N-representability conditions along a potential curve: starting from one C–H σ bond and one C–N σ bond of the molecule C1NCO1

We compare three geometries.
A. The molecule C₂H₅NO (SMILES C1NCO1, with its heavy atoms numbered from the left). Bond lengths in Å: N–C3 1.46; C3–H8 1.10.
B. The molecule C₂H₅NO, with its N–C3 bond stretched from 1.46 to 1.70 Å. Bond lengths in Å: C3–H8 1.09.
C. The molecule C₂H₅NO, with its N–C3 bond stretched from 1.46 to 2.30 Å. Bond lengths in Å: C3–H8 1.08.

We keep 4 electrons in 4 atom-centred combinations of RHF/6-31G orbitals, and freeze the other 28. They are 1 = sp(C3→H8), 2 = s(H8), 3 = sp(N→C3), 4 = sp(C3→N). At C, 4 = p(C3→N).

H = Σ h_pq E_pq + ½ Σ (pq|rs)(E_pq E_rs − δ_qr E_ps), where E_pq = a_p†a_q + b_p†b_q, and a and b annihilate up and down electrons. Our bounds are for this finite model, defined by these rounded integrals, with h_pq = h_qp, (pq|rs) = (qp|rs) = (rs|pq) and all others zero. Repulsion integrals under 2 were replaced by their mean field. All energies are in millihartree. H leaves out the nuclear repulsion and the frozen electrons' energy, which change with the geometry, so only the gaps can be compared between geometries. Each integral is given at A/B/C.
h11 = −1972/−1919/−1795, h22 = −1504/−1492/−1474, h33 = −1822/−1620/−1427, h44 = −1958/−1844/−1530, h12 = −417/−432/−463, h13 = −45/−43/−26, h14 = −135/−132/−85, h23 = −34/−22/−17, h24 = −48/−38/−25, h34 = −476/−292/−96
(11|11) = 815/817/824, (11|22) = 494/498/505, (11|33) = 373/325/266, (11|44) = 649/630/593, (22|22) = 808/815/826, (22|33) = 261/241/240, (22|44) = 373/372/369, (33|33) = 915/821/660, (33|44) = 503/422/283, (44|44) = 780/720/576
(12|12) = 14/14/14, (13|13) = 3/2/2, (14|14) = 67/66/68, (24|24) = 6/6/5, (34|34) = 14/11/9
(11|12) = 5/7/9, (11|13) = 14/8/−6, (11|14) = 25/19/8, (11|24) = 5/4/−2, (11|34) = −3/−9/−18, (22|12) = 29/28/27, (22|13) = 8/6/0, (22|14) = 19/15/7, (22|23) = −2/−4/−10, (22|24) = −22/−20/−10, (33|12) = −8/−4/3, (33|13) = −22/−12/3, (33|14) = 27/31/27, (33|23) = −2/0/4, (33|24) = 14/12/9, (33|34) = 9/0/9, (44|12) = −19/−15/−7, (44|13) = 3/3/0, (44|14) = 29/34/18, (44|23) = 0/0/2, (44|24) = 19/16/2, (44|34) = 23/9/−12
(12|14) = 5/4/0, (12|24) = −3/−2/0, (12|34) = 0/0/2, (13|14) = −4/−4/−4, (14|23) = 0/0/2, (14|24) = −4/0/4, (14|34) = 6/6/8

We want one set of conditions that bounds the energy E of the lowest singlet well at all three geometries. Which are needed where? The variational 2-RDM (two-electron reduced density matrix) lower bound, or bootstrap, is a semidefinite program. Its unknowns are the one- and two-body moments (expectation values), and it minimizes ⟨H⟩ under conditions that the true state meets. The moments that it finds, the minimizer, need not be those of any state. They can be taken real, and averaged over spin rotations. We start with the sum rules ⟨N⟩ = 4, ⟨E_pq N⟩ = 4⟨E_pq⟩ and ⟨S²⟩ = 0, and with ⟨O†O⟩ ≥ 0 for every O that removes two electrons (the P condition), adds two (Q) or moves one (G). At each step we try further conditions, going on to larger ones, up to a limit, if none gains much. We shortlist them by their results, and from that list keep the cheapest that lowers the largest gap at least half as much as the best.

For orbital 1, say, α1 = a1†a1, β1 = b1†b1, α1′ = 1 − α1, n1 = E11, q1 = n1 − 1, S1 is its spin, and s1 projects on single occupation. Numbers are computed in floating point unless they are called proved. Proved bounds are rounded outwards. Unproved energies and gains can be off by 1 in their last digit, as we round them so that they add up. Working uses the printed numbers, an expectation value given without working uses the unrounded moments, and a 0 may be a small number rounded.

The upper bounds come from trial states. Their main configurations are given as the number of electrons in each orbital, with their weights rounded down.
At A, the lowest singlet eigenvector is at −6105.462, with 1111 33.8%, 2011 15.5%, 1120 15.5%, 1102 8.6%, 0211 8.5%, 2020 8.1%.
At B, the lowest singlet eigenvector is at −5583.007, with 1111 36.2%, 2011 17.0%, 1120 14.1%, 0211 9.1%, 2020 7.9%, 1102 7.2%.
At C, the lowest singlet eigenvector is at −4895.544, with 1111 36.2%, 1120 18.6%, 2011 17.1%, 2020 11.6%, 0211 9.3%, 0220 3.6%.

Step 1. P, Q and G leave gaps of 0.952, 1.255 and 1.904.

We look at A. We show a few of the moments, rounded, in units of 10⁻⁵. We mostly pick ones that differ a lot from the trial state's, or that a test below depends on.
moment | meaning | trial state | minimizer
S1·S3 | spin correlation of sp(C3→H8) and sp(N→C3) | −966 | −1294
S1·S4 | spin correlation of sp(C3→H8) and sp(C3→N) | 922 | 1290
S2·S3 | spin correlation of s(H8) and sp(N→C3) | 921 | 1288
S2·S4 | spin correlation of s(H8) and sp(C3→N) | −964 | −1293
S3·S4 | spin correlation of sp(N→C3) and sp(C3→N) | −43494 | −43699
E41² | a pair from sp(C3→H8) to sp(C3→N) | −713 | −1123
E41E43 | electrons from sp(C3→H8) to sp(C3→N) and from sp(N→C3) to sp(C3→N) | 456 | 65
Against the trial state, the minimizer changes the terms of H that move no electrons by −1.89. Among the others, it saves most on moving a pair from sp(C3→H8) to sp(C3→N) (−0.27).

To find the numbered tests, we scan thousands of simple inequalities at the minimizer, and pick a few that it breaks, favouring short ones with a large estimated gain. For contrast, we sometimes add one that it meets.

Erdahl's T1 condition is ⟨O†O + OO†⟩ ≥ 0 for any sum O of products of three annihilators. The three-body terms cancel.
(1) This tests the amplitude for moving two electrons from s(H8) and sp(N→C3) to sp(C3→H8) and sp(C3→N) with the T1 operators u = b1a3a4, v = a1b3a4 and w = a2a3b3, writing (u,v) for ⟨u†v + vu†⟩.
(u,u) = ⟨β1α3α4 + β1′α3′α4′⟩ = ⟨¼ + ¼ q1q3 + ¼ q1q4 + ¼ q3q4 − ⅓ S1·S3 − ⅓ S1·S4 + ⅓ S3·S4⟩ = 3
(v,v) = ⟨α1β3α4 + α1′β3′α4′⟩ = ⟨¼ + ¼ q1q3 + ¼ q1q4 + ¼ q3q4 − ⅓ S1·S3 + ⅓ S1·S4 − ⅓ S3·S4⟩ = 29996
(w,w) = ⟨α2α3β3 + α2′α3′β3′⟩ = ⟨½ − ½ s3 + ½ q2q3⟩ = 19006
(u,v) = ⟨−a1†b3†b1a3⟩ = ⟨⅔ S1·S3⟩ = −863
(u,w) = ⟨−a4†b1†b3a2⟩ = ⟨−⅙ E12E43 − ⅓ E42E13⟩ = 563
(v,w) = ⟨−a1†a4†a3a2⟩ = ⟨−⅙ E12E43 + ⅙ E42E13⟩ = −23285
For O = 12u + v + w, (O,O) = 144(3) + 29996 + 19006 + 24(−863) + 24(563) + 2(−23285) = −4336, which is impossible. The trial state gives 832.

(2) An odd number of electrons in sp(C3→H8), s(H8) and sp(C3→N) leaves a net spin. With Y = q1 + q2 + q4 and T = S1 + S2 − S4, Y + 2Tz is odd, so its square is at least 1, and averaging over rotations gives 3Y² + 4T² ≥ 3.
⟨Y²⟩ = ⟨3 − s1 − s2 − s4 + 2 q1q2 + 2 q1q4 + 2 q2q4⟩ = 41725
⟨T²⟩ = ⟨¾ s1 + ¾ s2 + ¾ s4 + 2 S1·S2 − 2 S1·S4 − 2 S2·S4⟩ = 43716
⟨3Y² + 4T² − 3⟩ = 3(41725) + 4(43716) − 300000 = 39, so it holds. The trial state gives 660.

We look at B. The unit is now 10⁻⁴.
moment | meaning | trial state | minimizer
S1·S2 | spin correlation of sp(C3→H8) and s(H8) | −4320 | −4344
S1·S4 | spin correlation of sp(C3→H8) and sp(C3→N) | 118 | 180
S2·S3 | spin correlation of s(H8) and sp(N→C3) | 116 | 177
E41² | a pair from sp(C3→H8) to sp(C3→N) | −80 | −116
E31E41 | electrons from sp(C3→H8) to sp(N→C3) and from sp(C3→H8) to sp(C3→N) | 53 | 157
Against the trial state, the minimizer changes the terms of H that move no electrons by −2.61. Among the others, it saves most on moving a pair from sp(C3→H8) to sp(C3→N) (−0.23), then two electrons from sp(C3→H8) to sp(N→C3) and sp(C3→N) (−0.08).

(3) This tests the amplitude for moving two electrons from s(H8) and sp(N→C3) to sp(C3→H8) and sp(C3→N) with the T1 operators u = a1a2b4, v = a1b2a4 and w = a2b2a3.
(u,u) = ⟨α1α2β4 + α1′α2′β4′⟩ = ⟨¼ + ¼ q1q2 + ¼ q1q4 + ¼ q2q4 + ⅓ S1·S2 − ⅓ S1·S4 − ⅓ S2·S4⟩ = 1
(v,v) = ⟨α1β2α4 + α1′β2′α4′⟩ = ⟨¼ + ¼ q1q2 + ¼ q1q4 + ¼ q2q4 − ⅓ S1·S2 + ⅓ S1·S4 − ⅓ S2·S4⟩ = 3017
(w,w) = ⟨α2β2α3 + α2′β2′α3′⟩ = ⟨½ − ½ s2 + ½ q2q3⟩ = 1884
(u,v) = ⟨−a2†b4†b2a4⟩ = ⟨⅔ S2·S4⟩ = −121
(u,w) = ⟨a1†b4†b2a3⟩ = ⟨⅙ E12E43 + ⅓ E42E13⟩ = −70
(v,w) = ⟨a1†a4†a3a2⟩ = ⟨⅙ E12E43 − ⅙ E42E13⟩ = 2254
For O = 10u + v − w, (O,O) = 100(1) + 3017 + 1884 + 20(−121) − 20(−70) − 2(2254) = −527, which is impossible. The trial state gives 75.

We look at C.
moment | meaning | trial state | minimizer
S1·S4 | spin correlation of sp(C3→H8) and p(C3→N) | 149 | 237
S2·S3 | spin correlation of s(H8) and sp(N→C3) | 147 | 231
S3·S4 | spin correlation of sp(N→C3) and p(C3→N) | −4700 | −4736
E41² | a pair from sp(C3→H8) to p(C3→N) | −147 | −185
E43q1 | an electron from sp(N→C3) to p(C3→N), times excess electrons in sp(C3→H8) | 1371 | 1406
Against the trial state, the minimizer changes the terms of H that move no electrons by −3.50. Among the others, it saves most on moving a pair from sp(C3→H8) to p(C3→N) (−0.26), then two electrons from sp(C3→H8) to sp(N→C3) and p(C3→N) (−0.12), then two electrons from sp(C3→H8) and s(H8) to p(C3→N) (−0.08).

T2 is like T1, but for products of a creator followed by two annihilators.
(4) This tests the amplitude for moving two electrons from sp(C3→H8) and sp(N→C3) to s(H8) and p(C3→N) with the T2 operators u = E14a3, v = E23a3 and w = E14a4.
(u,u) = ⟨½ − ½ q1q3 − ½ q1q4 + ½ q3q4 − 2 S1·S4⟩ = 2694
(v,v) = ⟨½ − ½ s3 − ½ q2q3⟩ = 2244
(w,w) = ⟨½ − ½ s4 − ½ q1q4⟩ = 2253
(u,v) = ⟨½ E41E23⟩ = −2053
(u,w) = ⟨−½ E43 + ½ E43n4 − ½ E43q1 − ½ E13E41⟩ = −1403
(v,w) = 0
For O = 11u + 10v + 7w, (O,O) = 121(2694) + 100(2244) + 49(2253) + 220(−2053) + 154(−1403) + 140(0) = −6951, which is impossible. The trial state gives 4815.

(5) This tests the amplitude for moving two electrons from s(H8) to sp(N→C3) and p(C3→N) with the T1 operators u = b1a3a4, v = a1a2b2 and w = a1a3b4.
(u,u) = ⟨β1α3α4 + β1′α3′α4′⟩ = ⟨¼ + ¼ q1q3 + ¼ q1q4 + ¼ q3q4 − ⅓ S1·S3 − ⅓ S1·S4 + ⅓ S3·S4⟩ = 1
(v,v) = ⟨α1α2β2 + α1′α2′β2′⟩ = ⟨½ − ½ s2 + ½ q1q2⟩ = 2
(w,w) = ⟨α1α3β4 + α1′α3′β4′⟩ = ⟨¼ + ¼ q1q3 + ¼ q1q4 + ¼ q3q4 + ⅓ S1·S3 − ⅓ S1·S4 − ⅓ S3·S4⟩ = 2999
(u,v) = 0
(u,w) = ⟨−a1†b4†b1a4⟩ = ⟨⅔ S1·S4⟩ = 158
(v,w) = ⟨a3†b4†b2a2⟩ = ⟨½ E32E42⟩ = 137
For O = 18u + 11v − w, (O,O) = 324(1) + 121(2) + 2999 + 396(0) − 36(158) − 22(137) = −5137, which is impossible. The trial state gives 1730. Mixing in 5137/6867 ≈ 75% of the trial state would repair it, so alone it can close at most that much of the gap.

Braces limit O to some orbitals. Three sets in braces give the orbitals for each of O's three factors. We can ask that a few orbitals have a positive reduced density matrix, with only the electron numbers and spins that the other orbitals can complete. Its higher moments are new unknowns, shared with any other condition on those orbitals.
A condition's cost is its number of Lagrange multipliers: one for an equation or inequality, and r(r + 1)/2 for each spin block with r rows, which makes 424 for P, Q and G. Its gain is the rise in the bound when we add it and solve again.
To search for good orbitals for a type of condition, we estimate the gains of many choices at one geometry, solve with up to three of the most promising, and list the best at that geometry. Other candidates may just take the orbitals of a numbered test. In all we solve with 17 conditions, and list 11.
condition | cost | gain at A | gain at B | gain at C | largest gap
(3) alone | 1 | 0.332 | 0.369 | 0.347 | 1.557
(5) alone | 1 | 0.005 | 0.113 | 0.500 | 1.404
(4) with any coefficients | 6 | 0.000 | 0.052 | 0.294 | 1.610
(2) for every choice of orbitals | 12 | 0.000 | 0.000 | 0.000 | 1.904
density matrix of {1,2} | 15 | 0.000 | 0.000 | 0.000 | 1.904
(1) for every choice of orbitals | 24 | 0.353 | 0.410 | 0.402 | 1.502
(3) for every choice of orbitals | 24 | 0.360 | 0.440 | 0.416 | 1.488
(4) for every choice of orbitals | 24 | 0.000 | 0.000 | 0.286 | 1.618
T1 on {1,2,4} | 37 | 0.338 | 0.539 | 1.172 | 0.732
T1 on {4}{3,4}{1,2,3} | 39 | 0.381 | 0.535 | 0.714 | 1.190
T2 on {1,2,4}†{3}{3,4} | 51 | 0.220 | 0.345 | 0.560 | 1.344
We keep T1 on {1,2,4}, and the gaps become 0.614, 0.716 and 0.732.

Step 2. The largest gap is at C.
moment | meaning | trial state | minimizer
q1q4 | excess electrons in sp(C3→H8) times excess electrons in p(C3→N) | −788 | −809
S1·S4 | spin correlation of sp(C3→H8) and p(C3→N) | 149 | 184
S2·S3 | spin correlation of s(H8) and sp(N→C3) | 147 | 184
S2·S4 | spin correlation of s(H8) and p(C3→N) | −160 | −195
E41² | a pair from sp(C3→H8) to p(C3→N) | −147 | −161

(6) This tests the amplitude for moving an electron from sp(C3→H8) to p(C3→N) with the T1 operators u = b1a3a4, v = a3a4b4 and w = a1a3b4.
(u,u) = ⟨β1α3α4 + β1′α3′α4′⟩ = ⟨¼ + ¼ q1q3 + ¼ q1q4 + ¼ q3q4 − ⅓ S1·S3 − ⅓ S1·S4 + ⅓ S3·S4⟩ = 5
(v,v) = ⟨α3α4β4 + α3′α4′β4′⟩ = ⟨½ − ½ s4 + ½ q3q4⟩ = 5
(w,w) = ⟨α1α3β4 + α1′α3′β4′⟩ = ⟨¼ + ¼ q1q3 + ¼ q1q4 + ¼ q3q4 + ⅓ S1·S3 − ⅓ S1·S4 − ⅓ S3·S4⟩ = 3020
(u,v) = ⟨−b4†b1 + b4†b1α3 + b4†b1α4⟩ = ⟨−⅙ E41 + ½ E41n4 + ⅓ E41q3 + ⅙ E31E43⟩ = 3
(u,w) = ⟨−a1†b4†b1a4⟩ = ⟨⅔ S1·S4⟩ = 123
(v,w) = ⟨a4†a1 − a4†a1α3 − a4†a1β4⟩ = ⟨⅓ E41 − ½ E41n4 − ⅙ E41q3 + ⅙ E31E43⟩ = −25
For O = 20u − 11v − w, (O,O) = 400(5) + 121(5) + 3020 − 440(3) − 40(123) + 22(−25) = −1165, which is impossible. The trial state gives 1654. So alone it can close at most 1165/2819 ≈ 41% of the gap.

(7) This tests the amplitude for moving two electrons from sp(C3→H8) and sp(N→C3) to s(H8) and p(C3→N) with the T2 operators u = E14a4, v = E23a4 and w = E14a3.
(u,u) = ⟨½ − ½ s4 − ½ q1q4⟩ = 2255
(v,v) = ⟨½ − ½ q2q3 − ½ q2q4 + ½ q3q4 − 2 S2·S3⟩ = 2791
(w,w) = ⟨½ − ½ q1q3 − ½ q1q4 + ½ q3q4 − 2 S1·S4⟩ = 2793
(u,v) = ⟨½ E41E23⟩ = −2085
(u,w) = ⟨−½ E43 + ½ E43n4 − ½ E43q1 − ½ E13E41⟩ = −1418
(v,w) = ⟨−½ E21 − ½ E31E23 − ½ E41E24⟩ = 1
For O = 4u + 3v + 2w, (O,O) = 16(2255) + 9(2791) + 4(2793) + 24(−2085) + 16(−1418) + 12(1) = −345, which is impossible. The trial state gives 562. So alone it can close at most 345/907 ≈ 38% of the gap.

T2′ extends T2 by letting each of its two squares add its own single annihilators, on any of the same orbitals, to O.
We solve with 23 conditions, and list 11. From a long list like this one we also drop some at random, but never the best of all at that geometry.
condition | cost | gain at A | gain at B | gain at C | largest gap
(6) alone | 1 | 0.001 | 0.021 | 0.030 | 0.702
(7) alone | 1 | 0.000 | 0.000 | 0.027 | 0.716
(7) with any coefficients | 6 | 0.000 | 0.000 | 0.028 | 0.716
T1 on {3}{1,4}{1,4} | 11 | 0.087 | 0.089 | 0.061 | 0.671
(6) for every choice of orbitals | 24 | 0.001 | 0.021 | 0.030 | 0.702
T1 on {1,3,4} | 37 | 0.128 | 0.135 | 0.121 | 0.611
T2 on {1,2,4}†{3}{3,4} | 51 | 0.036 | 0.045 | 0.071 | 0.671
T2 on {3,4}†{1,2}{2,4} | 126 | 0.062 | 0.085 | 0.143 | 0.631
T2′ on {1,2,4}†{3,4}{3,4} | 216 | 0.071 | 0.085 | 0.143 | 0.631
all of T1 | 220 | 0.590 | 0.672 | 0.645 | 0.087
density matrices of {1,2,4}, {1,3,4} and {2,3,4} | 234 | 0.612 | 0.716 | 0.725 | 0.007
We keep all of T1, and the gaps become 0.024, 0.044 and 0.087.

The non-parallelity error, the largest gap less the smallest, has gone from 0.952 to 0.063. For comparison, P, Q and G would leave 0.000, 0.000 and 0.000 with all of T2′ at a cost of 2928.

For the conditions that we kept, the Lagrange multipliers write H as a constant plus terms with nonnegative expectation values (a sum-of-squares certificate, too long to print). Rounding them and the trial states, checking in exact arithmetic and rounding the result outwards proves −6105.486 ≤ E(A) ≤ −6105.461, −5583.051 ≤ E(B) ≤ −5583.007 and −4895.632 ≤ E(C) ≤ −4895.544.
Evaluating the certificate in the trial state shows where the remaining gap at C is, rounded so as to add up: 0.012 in P, 0.029 in Q, 0.040 in G and 0.006 in all of T1. The other condition has under 0.001.